Replacing the long-range repulsion in a C₁₂H₈ hydrocarbon with three squares by a short-range lower bound

The molecule is C₁₂H₈, with the SMILES C=CC1=CC2=C1C1=C2C(=C)C1=C. Its 12 carbons, numbered in that order, have one π orbital each, and the 14 bonds are 1–2–…–10, 11–12, 3–6, 5–8, 7–11 and 9–11. The Hamiltonian is H = −Σ tᵢⱼhᵢⱼ + U Σ nᵢ↑nᵢ↓ + Σ Vᵢⱼ(nᵢ − 1)(nⱼ − 1), where hᵢⱼ = Σσ (c†ᵢσ cⱼσ + h.c.) hops along a bond. The hopping tᵢⱼ is 2.6 eV on 1–2, 9–10 and 11–12, 2.2 eV on 2–3, 7–11, 8–9 and 9–11, and 2.4 eV on the other bonds, with U = 11.26 eV. The geometry is idealized as flat, with bonds of 1.4 Å, regular rings, radial bonds from the rings and 120° angles in the chains; 1–2–3–6 is trans. The last sum has each pair of atoms once. At r Å apart, Vᵢⱼ is Ohno's form U/√(1 + (Ur/14.4)²) rounded to 0.01 eV, which at the shortest distances gives 7.59 eV at 1.40 Å, 6.11 eV at 1.98 Å and 5.25 eV at 2.425 Å.

E₀ is the lowest energy of this finite Pariser–Parr–Pople model with 12 π electrons. How much of the repulsion can a short-range model keep, while staying below it as an operator?

Bounds are rounded outwards (lower ones down, upper ones up), and the uniform repulsion W is rounded down. Errors come from the printed numbers.

Up to one-body terms the repulsion is ½Σᵢⱼ Vᵢⱼnᵢnⱼ, with Vᵢᵢ = U. Some of its rows are:
atom 1: 11.26, 7.59, 5.25, 4.30, 3.24, 3.60, 2.70, 2.54, 2.07, 1.75, 2.15, 1.88
atom 2: 7.59, 11.26, 7.59, 4.99, 3.98, 4.99, 3.49, 3.09, 2.46, 2.01, 2.65, 2.28
atom 3: 5.25, 7.59, 11.26, 7.59, 6.11, 7.59, 4.68, 4.26, 3.12, 2.46, 3.28, 2.65
atom 4: 4.30, 4.99, 7.59, 11.26, 7.59, 6.11, 4.26, 4.68, 3.28, 2.65, 3.12, 2.46
atom 5: 3.24, 3.98, 6.11, 7.59, 11.26, 7.59, 6.11, 7.59, 4.68, 3.49, 4.26, 3.09
atom 6: 3.60, 4.99, 7.59, 6.11, 7.59, 11.26, 7.59, 6.11, 4.26, 3.09, 4.68, 3.49

Put xᵢ = nᵢ − 1, so that Σxᵢ = 0; all eigenvalues below are on such neutral vectors. If V − W is positive semidefinite on them, dropping ½x·(V − W)x can only lower the energy. This is Onsager's argument, and it leaves the repulsion W and a one-body potential. The simpler model's ground state, tried in the full H, also gives an upper bound. A uniform on-site W can be as large as V's least eigenvalue, 1.503 eV, whose charge pattern is (0.05, −0.11, 0.29, −0.22, 0.36, −0.39, 0.41, −0.39, 0.33, −0.10, −0.34, 0.11). With W = 1.5 eV, the dropped term's mean in H's numerical ground state is spread over V's eigenvectors as follows.

eigenvalue v | ⟨x²⟩ along it | ½(v − 1.5)⟨x²⟩
1.503 | 0.7587 | 0.001
1.980 | 0.6122 | 0.147
2.489 | 0.5713 | 0.283
2.763 | 0.5708 | 0.360
3.741 | 0.4871 | 0.546
4.193 | 0.5310 | 0.715
5.606 | 0.2829 | 0.581
7.045 | 0.2540 | 0.704
9.343 | 0.1329 | 0.521
12.753 | 0.1047 | 0.589
21.413 | 0.0727 | 0.724

A small semidefinite program then chooses, for each of three ranges, a W that is positive semidefinite on neutral vectors and makes that mean nearly least, and V − W ⪰ 0 is checked exactly after rounding. The longest-ranged W is not shown. The table has each entry where some W isn't 0.

atom or pair | V | W on-site | W up to one bond
1 | 11.26 | 4.68 | 5.00
2 | 11.26 | 1.36 | 4.29
3 | 11.26 | 0.76 | 3.70
4 | 11.26 | 2.79 | 5.41
5 | 11.26 | 0.59 | 3.60
6 | 11.26 | 1.64 | 3.18
7 | 11.26 | 1.71 | 3.25
8 | 11.26 | 2.09 | 2.51
9 | 11.26 | 0.13 | 4.33
10 | 11.26 | 5.13 | 6.76
11 | 11.26 | 0.15 | 3.49
12 | 11.26 | 5.29 | 5.31
1–2 | 7.59 | 0 | 1.28
2–3 | 7.59 | 0 | 1.33
3–4 | 7.59 | 0 | 1.29
3–6 | 7.59 | 0 | 0.61
4–5 | 7.59 | 0 | 1.52
5–6 | 7.59 | 0 | 0.48
5–8 | 7.59 | 0 | 0.78
6–7 | 7.59 | 0 | 1.17
7–8 | 7.59 | 0 | 0.27
7–11 | 7.59 | 0 | 0.80
8–9 | 7.59 | 0 | 0.73
9–10 | 7.59 | 0 | 2.28
9–11 | 7.59 | 0 | 0.99
11–12 | 7.59 | 0 | 1.17

Each interacting model's energy is certified by Barta's inequality in Lieb's cone of spin-reflection-positive states, in about 11 s. The best determinant found, which breaks spin symmetry with |n↑ − n↓| up to 0.46, gives −24.961 eV, which is 1.960 eV above the last row's upper bound. Errors are measured from that bound, as shares of this correlation energy.

W | largest eigenvalue of V − W | dropped term's mean in H's state | Σ⟨nᵢ↑nᵢ↓⟩ in the simpler model | E₀ ≥ | E₀ ≤ | lower bound's error
none (Hartree) | 21.41 | 8.455 | 3.00 | −37.396 | −24.418 | 534%
uniform on-site | 19.91 | 5.171 | 2.69 | −33.128 | −25.480 | 317%
on-site | 19.41 | 3.891 | 2.50 | −31.589 | −25.810 | 238%
up to one bond | 14.80 | 1.903 | 2.37 | −29.082 | −26.584 | 110%
up to two bonds | 11.82 | 0.751 | 2.25 | −27.739 | −26.839 | 42%
all of V | 0.00 | 0.000 | 2.19 | −26.922 | −26.921 | –

Cutting V off in the fluctuations x, while keeping the one-body potential, isn't safe. Taking U alone or U and the bonds' Vᵢⱼ as W leaves least eigenvalues of −9.76 and −10.40 eV in V − W, and gives energies of about −15.930 and −48.309 eV, the first of which is above E₀.